Stretching zero-point energy of fluoromethanethiol

Consider the 5 bonds of fluoromethanethiol (SMILES FCS), with the dihedral F–C–S–H near 75°, leaving out all other motion: 1 is C–F (1.371 Å, a = 2.1 Å⁻¹); 2 is C–S (1.816 Å, a = 1.64 Å⁻¹); 3 is C–H (1.101 Å, a = 1.97 Å⁻¹); 4 is C–H (1.102 Å, a = 1.96 Å⁻¹); 5 is S–H (1.354 Å, a = 1.74 Å⁻¹). With Δrᵢ a bond's extension and aᵢ its Morse parameter, let xᵢ = aᵢΔrᵢ ∈ ℝ, pᵢ = −i∂/∂xᵢ and yᵢ = 1 − exp(−xᵢ). Wilson's kinetic matrix and B3LYP/def2-SVP force constants, rounded and without couplings under 0.4%, give symmetric matrices g and f. In cm⁻¹, H = p·gp + y·fy, with

p·gp = 10.1p₁² + 5.2p₂² + 70.4p₃² + 69.7p₄² + 52.2p₅² − 3.8(p₁p₂ + p₁p₄) − 3.7p₁p₃ − 3.1p₂p₃ − 2.4p₂p₄ − 0.34p₂p₅ − 3.6p₃p₄,
y·fy = 32700y₁² + 28900y₂² + 34200y₃² + 34500y₄² + 34100y₅² + 8500y₁y₂ + 2800y₁y₃ + 2700y₁y₄ + 830y₂y₃ + 1300y₂y₄ + 300y₂y₅ + 450y₃y₄ − 300y₄y₅.

Bound its lowest eigenvalue E. All claims are about this model, not about experiment.

Bounds, including any figure marked "at least", are rounded outwards (lower ones down, upper ones up); within lower bounds, ε and d·η/2 are rounded up, and the bonds' energies down. The percentages below come from the printed numbers.

Uncoupled, each bond would be a Morse oscillator with energy √(gᵢᵢfᵢᵢ) − gᵢᵢ/4, in all 572.166 + 386.360 + 1534.070 + 1533.268 + 1321.124 = 5346.988. Since |2gᵢⱼpᵢpⱼ| ≤ ε(gᵢᵢpᵢ² + gⱼⱼpⱼ²) for ε = |gᵢⱼ|/√(gᵢᵢgⱼⱼ), and likewise for f, paying for the cross terms leaves the shares (0.595, 0.58, 0.822, 0.838, 0.989) of the gᵢᵢ and (0.778, 0.821, 0.937, 0.926, 0.99) of the fᵢᵢ. So E ≥ 389.5 + 266.75 + 1347.3 + 1351.4 + 1307.25 = 4662.2, and with one quantum in bond 2 the next level is at least 5191.18.

Completing a square with any vector field F(x) gives p·gp ≥ div F − F·g⁻¹F. Take F = N(y − η) for a matrix N with diagonal d, so that div F = Σdᵢ(1 − yᵢ), and put η = f⁻¹d/2. What remains is a quadratic form, and

E ≥ tr N − d·η/2 whenever f − Nᵀg⁻¹N ⪰ 0.

For N = diag(489.4, 294.6, 1475.4, 1480.6, 1327.6) that matrix has the pivots 6770, 10200, 1860, 301, 4.59, and E ≥ 5067.6 − 46.04. The choice N = √(gf) makes the matrix vanish. Its trace is half the sum of the harmonic frequencies 739.7, 1134.6, 2668.2, 3067.4, 3131.8, which before their rounding is at least 5370.851. It has d = (563.00, 373.79, 1550.40, 1549.50, 1334.16) and η = (0.00614, 0.00465, 0.0222, 0.0221, 0.0196), whose unrounded values give d·η/2 ≤ 50.017.

From above, take the product of exp(−bᵢ(1 − mᵢ)xᵢ + bᵢyᵢ), with b = (56.9, 74.55, 22.04, 22.25, 25.56) and means ⟨y⟩ = m = (0.00629, 0.00486, 0.0222, 0.0221, 0.0196). Its energy is 2649.33 (kinetic) + 2649.20 (variances) + 50.16 (m·fm). Ritz's method multiplies it by polynomials in y. Each distance below is to the best opposite bound, 5320.834 or 5320.929, relative to the anharmonic correction 50.017.

method | bound | distance | time
N diagonal | ≥ 5021.56 | 599% | 30 ms
N on bonds that meet (19 entries) | ≥ 5314.6 | 13% | 30 ms
N full (25 entries) | ≥ 5320.834 | 0.19% | 9 ms
degree 0 (1 function) | ≤ 5348.7 | 56% | 30 ms
degree 2 (21 functions) | ≤ 5321.9 | 2.1% | 40 ms
degree 4 (126 functions) | ≤ 5320.97 | 0.27% | 40 ms
degree 6 (462 functions) | ≤ 5320.930 | 0.19% | 50 ms
degree 8 (1287 functions) | ≤ 5320.929 | 0.19% | 70 ms

Temple's inequality cannot start, since 5191.18 is 130 below the trial energy. So 5320.834 ≤ E ≤ 5320.929 for fluoromethanethiol, and the uncoupled value is too high by at least 26.

Forcing some entries of N to zero, and maximizing its trace again, shows what the 5 kinds of pair with the largest |NᵢⱼNⱼᵢ| are worth; the loss is the fall in the lower bound. Couplings are relative to the geometric mean of the diagonal, and the correlation of the y's is the Ritz state's.

pairs | bonds | in g | in f | correlation | loss
(1,2) | C–F, C–S | −0.262 | 0.138 | −0.199 | 65
(2,3) | C–S, C–H | −0.081 | 0.013 | −0.035 | 49
(1,3) | C–F, C–H | −0.069 | 0.042 | −0.049 | 20
(1,4) | C–F, C–H | −0.072 | 0.040 | −0.049 | 23
(3,4) | C–H, C–H | −0.026 | 0.007 | −0.015 | 30

For other masses, recalculate the full N, and the Ritz value at degree 8 with b and m adapted to the new g. A deuteron on bond 3 makes g₃₃ = 37.97 and 4914.14 ≤ E ≤ 4914.25. A deuteron on bond 4 makes g₄₄ = 37.6 and 4914.77 ≤ E ≤ 4914.88. A deuteron on bond 5 makes g₅₅ = 26.9 and 4950.751 ≤ E ≤ 4950.845. In this model deuterium therefore prefers bond 3 (C–H), by at least 0.52 cm⁻¹.

Gaps and ratios use the printed bounds unless stated. Intermediate decimals and uncertified values are each rounded from full precision. The final lower bound is that of the full N, kept to eight decimals.